Is there a gap in a qubit chain with the moves 010 ↔ 101 and 011 ↔ 100?

Each site of an infinite chain has the states |0⟩, |1⟩, and H = Σhᵢ, where hᵢ acts on 3 consecutive sites as P₁ + P₂ + 2P₃, with orthogonal projectors on
P₁: |010⟩ − 2|101⟩
P₂: |011⟩ + 2|100⟩
P₃: the span of |001⟩, |110⟩, |111⟩
Bound Δ, the infimum of the positive spectrum over all finite defects and domain walls between zero-energy states.

All bounds are rounded outwards (lower ones down, upper ones up). The percentage width comes from the printed bounds, as does the percentage after “at least”, which is rounded down.

Up to period 3, the repeating pattern on which no term acts is 0.

Upper bounds. H maps a finite defect in such patterns only to other shapes and positions of it, and any positive level among these is at least Δ (z is the Bloch phase per step, tried at ±1). A search of hundreds of defects for low levels gave this example:
- …000 1 000… reaches more than 1000 shapes. Keeping 3, 10, 40, 200, 1000 of them, always adding the narrowest neighbour (widths up to 3, 5, 7, 10, 12), and minimizing ⟨H²⟩/⟨H⟩, which ignores zero modes, gives Δ ≤ 2.807, 2.7741, 2.77300, 2.77299, 2.77299, the last at z = 1.

On 4 sites, h₁+h₂ splits the strings on which it acts into connected classes:
0001: 2
0010 0101 1011 1100 (and 1 more with this spectrum): [[11,−2,0,0], [−2,5,−2,0], [0,−2,5,2], [0,0,2,14]]/5, characteristic polynomial 25x⁴ − 175x³ + 417x² − 385x + 110, eigenvalues 0.517, 1.26, 2.33, 2.89
0110 1000: [[11,2], [2,4]]/5, characteristic polynomial 5x² − 15x + 8, eigenvalues (15 − √65)/10, (15 + √65)/10
0111 1001: [[11,2], [2,14]]/5, eigenvalues 2, 3
1110 (and 1 more with this spectrum): 4

On 5 sites, h₁+h₂+h₃ has these classes:
00001: 2
00010 00101 01011 01100 10000 10111 11001: [[11,−2,0,0,0,0,0], [−2,15,−2,0,0,0,0], [0,−2,6,2,0,−2,0], [0,0,2,15,2,0,0], [0,0,0,2,4,0,0], [0,0,−2,0,0,15,2], [0,0,0,0,0,2,24]]/5, eigenvalues 0.712, 0.980, 2.05, 2.96, …
00011 00100 01010 01101 10001 10110 11000: [[11,2,0,0,0,0,0], [2,15,−2,0,0,0,0], [0,−2,6,−2,0,−2,0], [0,0,−2,15,2,0,0], [0,0,0,2,14,0,0], [0,0,−2,0,0,15,2], [0,0,0,0,0,2,14]]/5, characteristic polynomial (25x² − 145x + 206)(625x⁵ − 7625x⁴ + 35975x³ − 81355x² + 87016x − 34380), eigenvalues 0.953, 2.05, (29 − √17)/10, 2.56, …
00110 01000 01111 10011 10100 11010 11101: [[21,2,0,0,0,0,0], [2,5,0,0,−2,0,0], [0,0,21,2,0,0,0], [0,0,2,15,2,0,0], [0,−2,0,2,9,−2,0], [0,0,0,0,−2,15,−2], [0,0,0,0,0,−2,24]]/5, eigenvalues 0.772, 1.73, 2.90, 3.13, …
00111 01001 01110 10010 10101 11011 11100: [[21,2,0,0,0,0,0], [2,15,0,0,−2,0,0], [0,0,21,2,0,0,0], [0,0,2,15,−2,0,0], [0,−2,0,−2,9,−2,0], [0,0,0,0,−2,15,2], [0,0,0,0,0,2,24]]/5, eigenvalues 1.47, (18 − √13)/5, 2.90, 3.20, …
11110 (and 1 more with this spectrum): 6

A short certificate, checked exactly, is M = 0.18{h₁,h₂} + 0.82{h₂,h₃} + {h₁,h₃} + ΣᵢΣ_P aᵢ(P) g(P) Pᵢ ≥ 0, where h = Σg(P) P:
projector | g | a₁, a₂, a₃ | g − Σa
P₁ | 1 | 1, 0.46, −1.88 | 1.42
P₂ | 1 | 0.4, 0.95, −1.77 | 1.42
P₃ | 2 | 0.41, 0.05, 0.12 | 1.42
The anticommutators have total weight 1 at each distance up to 2, as in H², and farther terms commute and have products ≥ 0. So the translates of M add up to at most H² − 1.42H, and Δ ≥ 1.42.

Lower bounds. Let εₘ be the least nonzero level of m consecutive terms with open ends. Terms more than 2 apart commute, so their products are ≥ 0, and ‖h‖ ≤ 2. Squaring the block and adding its translates, as Knabe did, then gives Δ ≥ (mεₘ − 2² × 2)/(m − 2), which no length below makes positive. More flexibly, a semidefinite program makes Σᵢⱼhᵢhⱼ/(m − |i − j|) − γΣhᵢ/m + Y⊗1 − 1⊗Y ≥ 0 on the block, where Y acts on the excited states of m − 1 terms, within each class of strings that they connect. Over all translates Y cancels and only distant products are missing, so H² ≥ γH and Δ ≥ γ.
m | largest matrix | εₘ ≥ | in the class of | unknowns in Y | γ | seconds
3 | 7 | 0.7121 | 00010 | 29 | 1.51 | 0.05
4 | 16 | 0.7274 | 000011 | 115 | 2.41 | 0.07
5 | 32 | 0.7279 | 0000110 | 485 | 2.759 | 0.2
6 | 63 | 0.7279 | 00000010 | 1989 | 2.7712 | 2
7 | 128 | 0.7279 | 000000011 | 8067 | 2.77283 | 78
8 | 256 | 0.7279 | 0000000110 | – | not run | 0.1

What mattered at m = 6. Each version of that inequality is limited by a worst block state (uncertified), whose products at distance 0, 1, … add up to about the best γ, in units of its energy. With Y = 0 it has 86, 10, 4, <1, ≈0, ≈0% of its energy on successive terms, whereas Y forces equal shares.
version | % of its energy in the leading parts of h | products by distance | γ
Y = 0 | P₂: 90, P₃: 10, the rest: <1 | 1.104, −0.276, −0.216, 0.002, 0.0004, ≈0 | 0.614
no products beyond distance 2 | P₁: 62, P₃: 32, P₂: 6 | 1.319, −0.0004, 0.660 | 1.97
full | P₃: 75, P₂: 24, P₁: 1 | 1.750, −0.048, 0.862, 0.056, 0.142, 0.009 | 2.7712

So 2.77283 ≤ Δ ≤ 2.77299, a width of 0.0058% of the upper bound. The level ε₈ ≤ 0.7280, with 88, 9, 3, <1, <1, ≈0, ≈0, ≈0% of its energy on successive terms, lies at least 73% below Δ: the ends put it inside the bulk gap.